Temple's bound with a proved gap for an 11-site piece of the triangular lattice in the Hubbard model

The sites, with one orbital each, lie on a triangular grid:

     1
   2   3   4   5
 6   7   8   9  10
              11

The 19 nearest-neighbour bonds are 1–2–3–4–5, 6–7–8–9–10–11, 1–3, 2–6, 2–7, 3–7, 3–8, 4–8, 4–9, 5–9, 5–10 and 9–11. The Hamiltonian is H = −t Σ hᵢⱼ + U Σ nᵢ↑nᵢ↓, where hᵢⱼ = Σσ (c†ᵢσ cⱼσ + h.c.) hops along a bond. Here t = 1 and U = 1, so energies are in units of t.

With seven electrons and total spin 1/2, this finite lattice model has 29,040 multiplets, with energies E₀ ≤ E₁ ≤ …. We bound E₀ from both sides, using only products of the Hamiltonian with vectors.

Bounds are rounded outwards: lower ones (including Temple's ρ) down, and upper ones (the mean energies) up. Differences and percentages come from the printed numbers.

Temple's inequality says that a state with mean energy m and variance σ² gives E₀ ≥ m − σ²/(ρ − m), provided that m < ρ ≤ E₁. It follows from ⟨(H − E₀)(H − ρ)⟩ ≥ 0. A Ritz value for E₁ is an upper bound, so it can't serve as ρ. But the repulsion is positive, so no level Eⱼ falls as U grows, and at U = 0 all are known. The one-electron levels are −3.7851, −2.8079, −1.1825, −0.6347, −0.2197, 0.6524, 1, 1.3930, 1.5206, 2 and 2.0640. Listing their occupations from the lowest up, the free doublets begin:

level | occupations | energy
E₀ | 2221 | −16.1857
E₁ | 22201 | −15.7707
E₂ | 2212 | −15.6379
E₃–E₄ | 22111 | −15.2229
E₅ | 222001 | −14.8986

The free E₁ gives ρ = −15.771, but at U = 1 the best trial state has m = −15.21264537, which is above it. So start from E₅ ≥ −14.899 and raise U in steps, with the start and the steps planned from the numerical low spectrum up to the final U. Eⱼ ≥ x means that at most j levels lie below x, so finding i of them in a window under x leaves at most j − i below the window, there and at all larger U. Residuals verify each value to 10⁻⁴ (0.8 s in all, without the planning).

U | known | eigenvalues found below that | conclusion
0.3 | E₅ ≥ −14.899 | −14.9060, −14.9371 | E₃ ≥ −14.938
0.6 | E₃ ≥ −14.938 | −14.9705 | E₂ ≥ −14.971
0.75 | E₂ ≥ −14.971 | −14.9885 | E₁ ≥ −14.989

So ρ = −14.989 is valid at U = 1, whereas such a chain from E₂ or E₃ is estimated to end near −15.66 or −15.29. The trial states are Lanczos vectors grown from the free ground doublet, which has Σ⟨nᵢ↑nᵢ↓⟩ = 0.0580 + 0.1328 + 0.1081 + 0.1228 + 0.0356 + 0.0988 + 0.0950 + 0.1185 + 0.0992 + 0.1315 + 0.0696 = 1.0699, and so m ≈ −16.1857 + 1×1.0699. The tridiagonal matrix begins with −15.12, −7.76, −7.21, −4.27, −3.25 on its diagonal and 0.78, 2.59, 3.99, 5.87 beside it. Lehmann's bound is Temple's for the vector of the same Krylov space that makes it highest. Widths are shares of the 0.0967 that m gains in all.

Lanczos steps | m ≥ E₀ | σ² | ρ − m | Temple | width | Lehmann | width
0 | −15.1159 | 0.606 | 0.1269 | −19.9 | 4947% | −19.9 | 4947%
1 | −15.197 | 0.0725 | 0.208 | −15.55 | 365% | −15.51 | 324%
2 | −15.207 | 0.0228 | 0.218 | −15.32 | 117% | −15.285 | 81%
3 | −15.210247 | 0.010344 | 0.221247 | −15.258 | 49% | −15.239 | 30%
4 | −15.2115 | 0.00480 | 0.2225 | −15.234 | 23% | −15.224 | 13%
6 | −15.2123 | 0.00120 | 0.2233 | −15.2177 | 5.6% | −15.2151 | 2.9%
8 | −15.21252 | 0.000376 | 0.22352 | −15.2143 | 1.8% | −15.21324 | 0.74%
10 | −15.212603 | 0.000185 | 0.223603 | −15.21344 | 0.87% | −15.21288 | 0.29%
12 | −15.212635 | 0.000054 | 0.223635 | −15.21288 | 0.25% | −15.212729 | 0.097%
15 | −15.21264537 | 0.0000091 | 0.22364537 | −15.212687 | 0.043% | −15.212662 | 0.017%

Taking E₀ ≈ −15.21264537, after one step the upper bound is off by 0.016 and Temple's by 0.34. The inequality allows the admixed states to sit at ρ, 0.224 above E₀, while their typical excitation energy σ²/(m − E₀) is 0.0725/0.016 ≈ 4.5. The numerical E₁ ≈ −14.754 in place of ρ would narrow Temple's last bracket by a factor of 2.05. Temple's last bound is −15.212687, and Lehmann's best gives −15.212662 ≤ E₀ ≤ −15.21264537. This doublet is nondegenerate, with the next at least 0.22364537 higher.